Nucleation of superconductivity in a film in a stepped magnetic field

The linearized Ginzburg–Landau operator H = −∂²/∂x² + (−i∂/∂y − A(x))² acts in the continuum strip, with ψ = 0 at x = 0 and ∂ψ/∂x = 0 at x = 3. The field B = A′ is 2 for 0 < x < 2 and 1 for 2 < x < 3, and A(0) = 0. Enclose E, the bottom of the spectrum.

Bounds are rounded outwards (lower ones down, upper ones up), and the least values of G and the parabolas' minima are rounded down. Gaps come from the printed numbers.

Here A = 2x and x + 2 in turn. For ψ = e^(iky)f(x), the potential for f is (A − k)², with lowest level E(k).

From above, take f = −6 + 7x − x² on 1 < x < 3, and 0 elsewhere.
x | ∫f² | ∫f′² | ∫Af² | ∫A²f²
1 to 2 | 181/30 | 49/3 | 209/10 | 2568/35
2 to 3 | 811/30 | 13/3 | 2467/20 | 19773/35
The best k is ⟨A⟩ ≈ 4.3624, with energy 0.6250 + 19.3039 − 19.0305, so E ≤ 0.899.

At k = 4.3, for any continuous F, expanding ∫(f′ + Ff)² ≥ 0 bounds E(k) by the least of G = F′ − F² + (A − 4.3)².
x | F | G | least
0 to 0.25 | −2 − 4.32x | 10.17 − 34.48x − 14.6624x² | 0.633
0.25 to 0.5 | −3.01 − 0.28x | 9.1499 − 18.8856x + 3.9216x² | 0.687
0.5 to 0.75 | −3.69 + 1.08x | 5.9539 − 9.2296x + 2.8336x² | 0.625
0.75 to 1 | −4.05 + 1.56x | 3.6475 − 4.564x + 1.5664x² | 0.649
1 to 1.25 | −4.17 + 1.68x | 2.7811 − 3.1888x + 1.1776x² | 0.635
1.25 to 1.5 | −4.17 + 1.68x | 2.7811 − 3.1888x + 1.1776x² | 0.622
1.5 to 1.75 | −4.17 + 1.68x | 2.7811 − 3.1888x + 1.1776x² | 0.647
1.75 to 2 | −3.89 + 1.52x | 4.8779 − 5.3744x + 1.6896x² | 0.647
2 to 2.25 | −3.41 + 1.28x | −5.0581 + 4.1296x − 0.6384x² | 0.647
2.25 to 2.5 | −2.6 + 0.92x | −0.55 + 0.184x + 0.1536x² | 0.641
2.5 to 2.75 | −2 + 0.68x | 1.97 − 1.88x + 0.5376x² | 0.630
2.75 to 3 | −1.34 + 0.44x | 3.9344 − 3.4208x + 0.8064x² | 0.625
The boundary term has the right sign, as F(3) = −0.02 ≤ 0, so E(4.3) ≥ 0.622, against an uncertified estimate of 0.785.

A ranges from 0 to 5, and beyond those k the potential only rises. In between, E(k) − k² is a minimum of functions linear in k, so it's concave and lies above its chords. Fine step potentials bound E(k) at each node:
k | E(k) ≥ | parabola below E back to the last node (rounded) | its minimum
0 | 5.998 | – | –
3 | 1.643 | k² − 4.4517k + 5.9980 | 1.043 at 2.23
4.1 | 0.824 | k² − 7.8445k + 16.1766 | 0.792 at 3.92
4.31 | 0.784 | k² − 8.6005k + 19.2760 | 0.783 at 4.30
4.4 | 0.786 | k² − 8.6878k + 19.6522 | 0.782 at 4.344
5 | 1.123 | k² − 8.8383k + 20.3147 | 0.785 at 4.42
The weakest stretch, 4.31 to 4.4, gives E ≥ 0.782.

Finite elements at k = 4.342 give E ≤ 0.783937. Adding nodes where the bound is weakest, with each E(k) bounded to five places:
nodes | weakest k | lower | gap/max abs(B) | seconds
2 | 2.99 | −3.0 | 1.9 | 0.05
4 | 4.38 | 0.744 | 0.020 | 0.09
7 | 4.34 | 0.78377 | 8.4e-5 | 0.1
8 | 4.34 | 0.783851 | 4.3e-5 | 0.2
With 8 nodes, the parabolas stay above the unrounded upper bound outside [4.31, 4.4], so any minimizing k lies there.

At k = 4.342, ⟨x⟩ ≈ 2.40, ⟨(A − k)²⟩ ≈ 0.305 and E″ ≈ 1.5, and the regions hold 0.1837 and 0.8163 of the state (uncertified). The commutator bound H ≥ B ≥ 1 is false here, as it omits a boundary term.